A bulk donor with Rashba coupling, in a Zeeman field

In effective atomic units, H = ½p² + (σ_xp_y − σ_yp_x) − 0.2σ_z − 1/r, with Pauli matrices σ. Enclose E, the lowest level with J_z = L_z + σ_z/2 = 1/2 and odd parity in z, in the 3D continuum.

Bounds, including intermediate ones, are rounded outwards (lower ones down, upper ones up). Gaps and percentages come from the printed numbers.

Without the attraction, H₀ has the lowest band ½p² − √(p_y² + p_x² + 0.2²). At its minimum the spin makes an angle with the field whose cosine is 0.2, and the energy is E₀ = −1²/2 − 0.2²/2 = −0.52.

Absorbing the coupling into a matrix gauge field costs at most (1 + 1)/2, so the diamagnetic inequality in z > 0 gives E ≥ −0.125 − 1 − 0.2 = −1.325. Giving 0.165p² to the attraction puts its lowest level in this sector, n = 2, at −0.125/0.33. Then the band of H₀ − 0.165p² starts at −1²/1.34 − 0.67·0.2²/2 ≥ −0.7597. Together, E ≥ −1.1385. From above, the trial function r e^(−λr) with nℓ, m, spin = 2p, 0, ↑ has ⟨H⟩ = 0.5λ² − 0.5λ − 0.2, and λ = 0.5 gives E ≤ −0.325.

To prove E ≥ ε, show that H − ε has no negative eigenvalue. For a share t of the kinetic energy, write H − ε = [t(p² + λ²)/2 − 1/r] + W. The bracket is diagonal in the Sturmians, which are Coulomb functions with the common exponent λ and ⟨1/r⟩ = 1. Its entries are tλn − 1, with n = radial nodes + ℓ + 1, so only the first few are negative. If W ≥ 0, then W ≥ WP(PWP)⁻¹PW for any projector P (Aronszajn), and with P on a few Sturmians that leaves a finite matrix. For one function φ, with w = ⟨s, Wφ⟩ on each Sturmian s, the determinant changes sign, so that one negative eigenvalue is lifted, if ⟨φ, Wφ⟩ + Σw²/(tλn − 1) < 0. Sturmians left out of a table have w = 0.

Take t = 0.26, λ = 1.5 and ε = −0.99. Then the band of H₀ − 0.13p² starts at −1²/1.48 − 0.74·0.2²/2 ≥ −0.69048. That is at least ε + tλ²/2 = −0.6975, so W ≥ 0. For the single Sturmian φ with nℓ, m, spin = 2p, 0, ↑,
  Wφ = [2.22/r − 0.135 + (σ_xp_y − σ_yp_x) − 0.2σ_z]φ.
The table has each operator's element between s and φ at λ = 1. By scaling, w is their sum with the weights −0.135/1.5 = −0.09, 1 and −0.2/1.5 ≈ −0.13333, plus 2.22 for s = φ.
s (nℓ, m, spin) | overlap | σ_xp_y − σ_yp_x | σ_z | w | tλn − 1 | w²/(tλn − 1)
2p, 0, ↑ | 2 | 0 | 2 | 1.773 | −0.22 | −14.29
3p, 0, ↑ | −1 | 0 | −1 | 0.2233 | 0.17 | 0.2933
3d, 1, ↓ | 0 | −√2 | 0 | −1.414 | 0.17 | 11.76
The last column and ⟨φ, Wφ⟩ = 1.773 add up to −0.46 < 0. That lifts the bracket's only negative entry, so E ≥ −0.99.

Now P takes all Sturmians with n ≤ N. The upper bound is Rayleigh–Ritz's in the same shells, with its own λ, and both are checked in interval arithmetic.
N | functions | λ | t | lower | upper | gap/binding | seconds, given λ
2 | 1 | 1.4 | 0.28 | −0.99 | −0.32 | 3.3 | 0.009
3 | 3 | 1.3 | 0.23 | −0.88 | −0.56 | 1.6 | 0.009
4 | 6 | 1.3 | 0.2 | −0.817 | −0.642 | 0.86 | 0.009
6 | 15 | 1.3 | 0.16 | −0.750 | −0.705 | 0.22 | 0.009
8 | 28 | 1.3 | 0.147 | −0.7277 | −0.7191 | 0.042 | 0.01
11 | 55 | 1.3 | 0.143 | −0.72281 | −0.72229 | 0.0026 | 0.02
15 | 105 | 1.3 | 0.143 | −0.7225342 | −0.7225243 | 4.9e-5 | 0.03
21 | 210 | 1.3 | 0.14 | −0.722529351 | −0.722529330 | 1.0e-7 | 0.04
The binding energy obeys 0.202529330 ≤ E₀ − E ≤ 0.202529351, and relative gaps use its lower end. The earlier lower bounds fall short of the best upper one by 297% (diamagnetic inequality), 205% (shared kinetic energy) and 132% (one-function projection).

Perturbation theory from −1/8 adds −0.2 at first order, and −1 (ℓ = 2) at second order. Its total, −1.325, is below the best lower bound by 297% of the binding energy.

Keeping only the lowest angular momenta, at N = 15 and the same λ, with t searched afresh:
max ℓ | its weight in ψ at N = 21 (uncertified) | lower | upper
1 | 0.3133 | −0.99 | −0.32
2 | 0.2498 | −0.87 | −0.57
3 | 0.2300 | −0.811 | −0.650
4 | 0.0999 | −0.770 | −0.693
5 | 0.0646 | −0.748 | −0.708

The best Ritz function's moments (uncertified), with the first trial's in brackets, are ⟨1/r⟩ ≈ 0.373 (0.250), ⟨r⟩ ≈ 3.37 (5.00), ⟨σ_xp_y − σ_yp_x⟩ ≈ −0.973 (0) and ⟨σ_z⟩ ≈ 0.246 (1.00).

Other levels, bounded the same way:
sector | level | lower | upper | level − E ≥ | ≤
J_z = 1/2, even in z | 1 | −1.29025 | −1.29022 | −0.56773 | −0.56769
J_z = −1/2, even in z | 1 | −1.18965 | −1.18959 | −0.46713 | −0.46706
J_z = 3/2, even in z | 1 | −0.88442 | −0.88441 | −0.16190 | −0.16188

The sector's lowest level of H + gσ_z is concave in g, and its slope is the mean ⟨σ_z⟩. So the chords between lower bounds at ±g and E ≤ −0.722529330 enclose that mean.
g | lower at g | lower at −g | mean ≥ | ≤
0.06 | −0.709691469 | −0.739190570 | 0.213 | 0.278
0.006 | −0.721073375 | −0.724023575 | 0.2426 | 0.2491
0.0006 | −0.722382033 | −0.722677053 | 0.24549 | 0.24621